Ground-state bootstrap of three planar rotors with antiferromagnetic coupling

The angles φⱼ have period 2π, and nⱼ = −i ∂/∂φⱼ has no cut-off. H = 2n₁² + n₂² + 2n₃² + V, with
  V = 4 cos φ₁ + 4 cos φ₂ + 4 cos φ₃ + 0.5 cos(φ₁ − φ₃) + 0.5 cos(φ₂ − φ₃).
Bound the ground energy E₀ on both sides.

Bounds, including derived ones, are rounded outwards (lower ones down, upper ones up). Gaps and growth factors come from the printed numbers.

The ground state is invariant under (φ₁, φ₂, φ₃) → (−φ₁, −φ₂, −φ₃). For an angle θ, write i[H, θ] = 2κm with [θ, m] = i, and V′ = i[m, V]. The stationarity of m sin tθ is the recursion 2κt⟨m cos tθ m⟩ = ⟨V′ sin tθ⟩ − ½κt³⟨cos tθ⟩. For instance, at t = 1:
  θ = φ₁: κ = 2, m = n₁, V′ = −4 sin φ₁ − 0.5 sin(φ₁ − φ₃)
    ⟨m cos θ m⟩ = (−8 − 4⟨cos φ₁⟩ − ⟨cos φ₃⟩ + 8⟨cos 2φ₁⟩ + ⟨cos(2φ₁ − φ₃)⟩)/16
  θ = φ₁ − φ₃: κ = 4, m = 0.5n₁ − 0.5n₃, V′ = −2 sin φ₁ + 2 sin φ₃ − 0.5 sin(φ₁ − φ₃) − 0.25 sin(φ₂ − φ₃)
    ⟨m cos θ m⟩ = (−2 − 8⟨cos φ₁⟩ − 8⟨cos φ₃⟩ − 16⟨cos(φ₁ − φ₃)⟩ − ⟨cos(φ₁ − φ₂)⟩ + 8⟨cos(2φ₁ − φ₃)⟩ + 8⟨cos(φ₁ − 2φ₃)⟩ + 2⟨cos(2φ₁ − 2φ₃)⟩ + ⟨cos(φ₁ + φ₂ − 2φ₃)⟩)/64
  θ = φ₂: κ = 1, m = n₂, V′ = −4 sin φ₂ − 0.5 sin(φ₂ − φ₃)
    ⟨m cos θ m⟩ = −1 − 0.25⟨cos φ₂⟩ − 0.125⟨cos φ₃⟩ + ⟨cos 2φ₂⟩ + 0.125⟨cos(2φ₂ − φ₃)⟩

For a real periodic F, H is the local energy ε = (H exp F)/exp F plus a positive form in the operators ∂ⱼ − ∂ⱼF. Take
  F = −0.87 cos φ₁ − 1.27 cos φ₂ − 0.86 cos φ₃ − 0.06 cos(φ₁ − φ₃) − 0.07 cos(φ₂ − φ₃)
  ∂₁F = 0.87 sin φ₁ + 0.06 sin(φ₁ − φ₃)
  ∂₂F = 1.27 sin φ₂ + 0.07 sin(φ₂ − φ₃)
  ∂₃F = 0.86 sin φ₃ − 0.06 sin(φ₁ − φ₃) − 0.07 sin(φ₂ − φ₃)
  ε = −2.3175 + 2.1568 cos φ₁ + 2.6096 cos φ₂ + 2.0867 cos φ₃ + 0.7569 cos 2φ₁ + 0.26 cos(φ₁ − φ₃) − 0.0084 cos(φ₁ − φ₂) + 0.80645 cos 2φ₂ + 0.29 cos(φ₂ − φ₃) + 0.7396 cos 2φ₃ + 0.1044 cos(2φ₁ − φ₃) + 0.1032 cos(φ₁ − 2φ₃) + 0.0889 cos(2φ₂ − φ₃) + 0.1204 cos(φ₂ − 2φ₃) + 0.0072 cos(2φ₁ − 2φ₃) + 0.0084 cos(φ₁ + φ₂ − 2φ₃) + 0.00735 cos(2φ₂ − 2φ₃)
A sum of squares proves ε ≥ −6.93, so E₀ ≥ −6.93.

At level L, an operator O combines products of up to L of V's exponentials, and of up to L − 1 with one nⱼ. Every state has ⟨O†O⟩ ≥ 0, and the ground state is stationary and has ⟨O†[H, O]⟩ ≥ 0 too. The least and greatest ⟨H⟩ that they allow bound E₀, by exactly checked semidefinite duals. The gap is from the lower bound to the best trial energy, relative to the zero-point energy, E₀ − min V ≈ 4.63.

L | operators | lower, from ⟨O†O⟩ alone | lower | upper | gap | seconds
1 | 14 | −6.92 | −6.80 | none | 0.092 | 0.09
2 | 78 | −6.428 | −6.3821 | −5.33 | 0.0016 | 16

Trial states give E₀ ≤ −6.365 (a product state) and E₀ ≤ −6.3748 (all |nⱼ| ≤ 9). With constraints left out at level 2:

restriction | lower | distance from the best trial energy grows by
only multiples of one term's angle | −6.3845 | ×1.3
⟨O†[H, O]⟩ ≥ 0 only at level 1, stationarity kept | −6.427 | ×7.2
no new operator uses φ₁ − φ₃ | −6.387 | ×1.7

The constraints bound other means too. The last two columns are uncertified.

mean of | certified at level 2, with ⟨H⟩ ≤ the trial energy | an optimum of ⟨O†O⟩ ≥ 0 at level 1 | product state
cos(φ₁ − φ₃) | [0.491, 0.516] | 0.51 | 0.52
cos(φ₂ − φ₃) | [0.551, 0.572] | 0.57 | 0.58
cos φ₁ | [−0.741, −0.721] | −0.74 | −0.73
cos φ₂ | [−0.8151, −0.8087] | −0.81 | −0.81

The mean of 0.5 cos(φ₁ − φ₃) and of 0.5 cos(φ₂ − φ₃) is provably positive, so those terms are frustrated. O = −sin φ₂ + 0.1 sin φ₃ has zero mean, ⟨O[H, O]⟩ ≤ 0.735 and ⟨O²⟩ ≥ 0.284, so E₁ − E₀ ≤ 2.589 (diagonalization gives 2.394). The harmonic approximation min V + ½Σω, with min V ≈ −11 and ω ≈ 2.57, 3.33, 3.91, gives −6.095, which is provably too high.